Building the Kantorovich potential of three atoms on 10 sites of a Lieb lattice

A finite lattice model has three atoms, at most one per site. The sites are A (1,0), B (3,0), C (0,1), D (1,1), E (2,1), F (3,1), G (1,2), H (3,2), J (2,3), K (3,3):

    A   B
  C D E F
    G   H
      J K

The soft-core pair energy 200/(1 + r⁶/27) is rounded to w = 193, 154, 59, 36, 10, 7, 5, 2 at squared distances r² = 1, 2, 4, 5, 8, 9, 10, 13. The mean occupations are ρ = A 0.2, B 0.2, C 0.1, D 0.4, E 0.7, F 0.4, G 0.4, H 0.3, J 0.2, K 0.1. A plan is a mixture of configurations (lists of occupied sites) with these means, and V is the least mean repulsion of any plan. No quantum state with these occupations has less.

The pair energies are
   B   C   D   E   F   G   H   J   K
A 59 154 193 154  36  59  10   5   2
B      5  36 154 193  10  59   5   7
C        193  59   7 154   5  10   2
D            193  59 193  36  36  10
E                193 154 154  59  36
F                     36 193  36  59
G                         59 154  36
H                            154 193
J                                193

Given any potential u on the sites, call a configuration's repulsion minus its sum of u its net energy. If c is the lowest of the 120 net energies, averaging gives V ≥ c + Σ u_i ρ_i. Start from the potential of ρ less the one unit of charge nearest the site (its own first), rounded: u = A 116, B 96, C 64, D 204, E 287, F 175, G 173, H 160, J 73, K 46. The lowest is AFG, with c = 131 − 116 − 175 − 173 = −333, so V ≥ −333 + 537.7 = 204.7.

If every lowest configuration has at most k atoms in a set S, but ρ(S) > k, raising u on S by δ gains δ(ρ(S) − k), until a fuller configuration ties. Each step scans many sets for an S with a large gain. It lists the configurations that are lowest, then one that ties with them soonest and its present net energy. A site written twice counts double, and is raised by 2δ.
1. S = E has ρ = 0.7 but gets none from AFG. CEK has 1 there, at 97 − 64 − 287 − 46 = −300, so δ = 33. Now u = (116, 96, 64, 204, 320, 175, 173, 160, 73, 46), c = −333, V ≥ 227.8.
2. S = BEF has ρ = 1.3 but gets 1 from AFG, CEK. CEF has 2 there, at 259 − 64 − 320 − 175 = −300, so δ = 33. Now u = (116, 129, 64, 204, 353, 208, 173, 160, 73, 46), c = −366, V ≥ 237.7.
3. S = DEFGHJ has ρ = 2.4 but gets at most 2 from AFG, CEF, CEK. DFJ has 3 there, at 131 − 204 − 208 − 73 = −354, so δ = 12. Now u = (116, 129, 64, 216, 365, 220, 185, 172, 85, 46), c = −390, V ≥ 242.5.
4. S = ABE has ρ = 1.1 but gets at most 1 from AFG, CEF, DFJ. BEG has 2 there, at 318 − 129 − 365 − 185 = −361, so δ = 29. Now u = (145, 158, 64, 216, 394, 220, 185, 172, 85, 46), c = −419, V ≥ 245.4.
5. S = ADEGHJ has ρ = 2.2 but gets at most 2 from AFG, BEG, BEJ, CEF. DEJ has 3 there, at 288 − 216 − 394 − 85 = −407, so δ = 12. Now u = (157, 158, 64, 228, 406, 220, 197, 184, 97, 46), c = −443, V ≥ 247.8.
6. S = CEFH has ρ = 1.5 but gets 1 from AFG, BEG, BEJ, DEJ. EFG has 2 there, at 383 − 406 − 220 − 197 = −440, so δ = 3. Now u = (157, 158, 67, 228, 409, 223, 197, 187, 97, 46), c = −446, V ≥ 249.3.
7. S = BDFHK has ρ = 1.4 but gets 1 from AFG, BEG, BEJ, DEJ, EFG. BDH has 3 there, at 131 − 158 − 228 − 187 = −442, so δ = 4/2 = 2. Now u = (157, 160, 67, 230, 409, 225, 197, 189, 97, 48), c = −448, V ≥ 250.1.
8. S = AEH has ρ = 1.2 but gets 1 from AFG, BDH, BEG, BEJ, DEJ, DEK, EFG. CEH has 2 there, at 218 − 67 − 409 − 189 = −447, so δ = 1. Now u = (158, 160, 67, 230, 410, 225, 197, 190, 97, 48), c = −449, V ≥ 250.3.
9. S = AABDEEFH has ρ = 3.1 but gets 3 from AFG, BDH, BEG, BEJ, CEH, DEJ, DEK, EFG. AEJ has 4 there, at 218 − 158 − 410 − 97 = −447, so δ = 2. Now u = (162, 162, 67, 232, 414, 227, 197, 192, 97, 48), c = −455, V ≥ 250.5.

The lowest configurations can now be mixed into ρ, and such a plan attains the bound:
probability | configuration | repulsion | sum of u
0.3 | EFG | 193 + 154 + 36 = 383 | 838
0.2 | BDH | 36 + 59 + 36 = 131 | 586
0.1 | AEJ | 154 + 5 + 59 = 218 | 673
0.1 | AFG | 36 + 59 + 36 = 131 | 586
0.1 | CEH | 59 + 5 + 154 = 218 | 673
0.1 | DEJ | 193 + 36 + 59 = 288 | 743
0.1 | DEK | 193 + 10 + 36 = 239 | 694
Hence V = 0.3·383 + 0.2·131 + 0.1·218 + 0.1·131 + 0.1·218 + 0.1·288 + 0.1·239 = 250.5, which is 179.83 below the mean field, Σ_{i<j} w_ij ρ_i ρ_j = 430.33. Relative to that 179.83, the gap was 25% initially, 7.1% after step 2, 1.5% after step 5, 0.22% after step 7 and 0.11% after step 8.

A state with this density exceeds V by its mean net energy above c. The next configurations are AEH (5 above), CEJ (5 above), EFJ (5 above), CEF (6 above), EGH (19 above) and EGK (22 above). So any state with this density, quantum or classical, whose repulsion is at most 251 has at least 90% of its probability on the ten lowest ones.